The saturation field of the spin-3/2 XXZ J₁–J₂ chain with single-ion anisotropy and biquadratic exchange

Each site n ∈ ℤ has a spin Sₙ of length 3/2 (ħ = 1), and

H = H₀ − h Sᶻ_total, with H₀ = Σₙ [SˣₙSˣₙ₊₁ + SʸₙSʸₙ₊₁ + 2 SᶻₙSᶻₙ₊₁ + 0.5 (SˣₙSˣₙ₊₂ + SʸₙSʸₙ₊₂) + SᶻₙSᶻₙ₊₂ + 0.25 (Sᶻₙ)² + 0.1 (Sₙ·Sₙ₊₁)²].

Bracket h_sat, the least h at which the polarized state is a ground state.

Upper bounds are rounded up.

The polarized state has ⟨H₀⟩ = 2 × 9/4 + 9/4 + 0.25 × 9/4 + 0.1 × 81/16 = 7.81875 per site. A magnon (one spin lowered by a step) of momentum k costs h + T(k), with T(k) = −9.95 + 3.45 cos k + 1.5 cos 2k.

With u = cos k, h + T = h + 3u² + 3.45u − 11.45. This is h − 5 at k = 0 and h − 11.9 at k = π. Over all k, the largest root in h occurs at cos k = −23/40. Below it a magnon lowers the energy, so h_sat ≥ h₁ = 19907/1600 ≈ 12.44188.

From above, H is the sum of the translates of

K = (1/2) (Sˣ₁Sˣ₂ + Sʸ₁Sʸ₂ + Sˣ₂Sˣ₃ + Sʸ₂Sʸ₃ + Sˣ₁Sˣ₃ + Sʸ₁Sʸ₃) + Sᶻ₁Sᶻ₂ + Sᶻ₂Sᶻ₃ + Sᶻ₁Sᶻ₃ + (1/12) [(Sᶻ₁)² + (Sᶻ₂)² + (Sᶻ₃)²] + (1/20) [(S₁·S₂)² + (S₂·S₃)²] − h[(1/3) (Sᶻ₁ + Sᶻ₂ + Sᶻ₃)],

whose polarized state lies below all its states with 1, 2, 3 and 4 magnons beyond h ≈ 12.7625, 10.967, 9.564 and 8.100 respectively (no larger number needs more than the highest of these), so h_sat ≤ 12.763. Adding to K the best terms that cancel between translates gives 12.44188.

So 19907/1600 ≤ h_sat ≤ 12.44188, which is within 0.00001 of h₁. The upper bound comes from K with the best terms added, by a separate certificate that is not printed.

With coupling g on (Sₙ·Sₙ₊₁)², the cluster S₁…S₄ confirms each h₁ as h_sat to 0.00001:

g | h₁ | reached at
0.05 | 77387/6400 ≈ 12.0917 | k ≈ 0.681π
0.15 | 81923/6400 ≈ 12.8005 | k ≈ 0.710π
0.2 | 13.1675 | cos k = −13/20
0.3 | 22283/1600 ≈ 13.9269 | cos k = −29/40
0.4 | 14.72 | cos k = −4/5